Extinction rate of a population with one-way infection and pair reproduction

Each site of an infinite chain is empty (0) or holds a particle (1). Strings of adjacent sites change as follows:
1 → 0 at rate 1
10 → 11 at rate 0.75
110 → 111 and 011 → 111 at rate 0.25 each
Bound the gap α above the empty state: the supremum of the rates at which the mean particle number decays exponentially from every finite start.

Bounds are rounded outwards (lower ones down, upper ones up). Percentages come from the printed bounds.

Let [w] count the occurrences of a pattern w, with * for any site, and let a prime denote the expected rate of change. Empty sites can be eliminated, as in [10] = [1] − [11]. Then
[1]′ = −0.25[1] − 0.25[11] − 0.5[111]
[11]′ = 0.75[1] − 2.25[11] + 0.75[1*1] − 1.25[111] + 0.25[1*11] + 0.25[11*1] − 0.5[1111]
[1*1]′ = 1.25[11] − 2[1*1] − 1.25[111] + 0.75[1**1] − 0.75[11*1] + 0.25[1**11] − 0.25[1*111] + 0.25[11**1] − 0.25[111*1]

Lower bounds. These equations need not close. It is enough to find a combination F, at least a multiple of the particle number, with F′ ≤ −γF in every finite configuration; then α ≥ γ.
- F = [1] has F′ = −0.25[1] − 0.25[11] − 0.5[111]. On the configurations 1, 11, 101, 111, 1001, 1011, 1101, 1111, −F′/F is 0.25, 0.38, 0.25, 0.58, 0.25, 0.33, 0.33, 0.69. In general −F′ − 0.25F = 0.25[11] + 0.5[111] ≥ 0, so α ≥ 0.25.
- F = 6[1] − [11] = 5[1] + [01] has F′ = −2.25[1] + 0.75[11] − 0.75[1*1] − 1.75[111] − 0.25[1*11] − 0.25[11*1] + 0.5[1111]. On the configurations 1, 11, 101, 111, 1001, 1011, 1101, 1111, −F′/F is 0.38, 0.34, 0.44, 0.48, 0.38, 0.41, 0.41, 0.56. In general −F′ − 0.34F = 0.005[1] + 0.955[101] + 2.295[111] + 0.205[0010] + 0.045[1011] + 0.25[1101] ≥ 0, so α ≥ 0.34.
- F = 8[1] − 2[11] − [1*1] = 5[1] + 2[01] + [001] + [011] has F′ = −3.5[1] + 1.25[11] + 0.5[1*1] − 0.25[111] − 0.75[1**1] − 0.5[1*11] + 0.25[11*1] + [1111] − 0.25[1**11] + 0.25[1*111] − 0.25[11**1] + 0.25[111*1]. On the configurations 1, 11, 101, 111, 1001, 1011, 1101, 1111, −F′/F is 0.44, 0.41, 0.43, 0.41, 0.48, 0.48, 0.44, 0.41. In general −F′ − 0.4F = 0.15[01] + 0.05[101] + 0.9[1001] + 1.25[1011] + 0.35[1101] + 0.15[01000] + 0.25[10011] + 0.1[11001] + 0.5[11011] ≥ 0, so α ≥ 0.4.

Upper bounds. Ending the process once its particles span more than 3 sites only speeds the decay. The shapes 1, 11, 101, 111 then have the generator G = [[−1.75,0.75,0,0], [2,−3.25,0,1.25], [2,0,−3.5,0.75], [0,2,1,−4.25]]. The vector f = (21, 28, 21, 22) has −Gf = (15.75, 21.5, 15, 16.5) ≤ 0.768f, so α ≤ 0.768. Widths 2, 4, 6, 9, 12 with f optimized give 1.07, 0.602, 0.481, 0.4375, 0.4302 (the last in 4 s).

An F with F′ ≥ −γF likewise gives α ≤ γ. Linear programs over the patterns up to each length, verified in integers, give:
length | α ≥ | α ≤ | seconds
1 | 0.250 | 1.00 | 0.2
2 | 0.348 | 0.644 | 0.2
3 | 0.419 | 0.520 | 0.2
4 | 0.4263 | 0.474 | 0.2
5 | 0.4281 | 0.452 | 0.3
6 | 0.4285 | 0.441 | 0.6
8 | 0.4286 | 0.4321 | 10

So 0.4286 ≤ α ≤ 0.4302, a width of 0.37% of the upper bound. Counts of single sites reach 58% of the upper bound.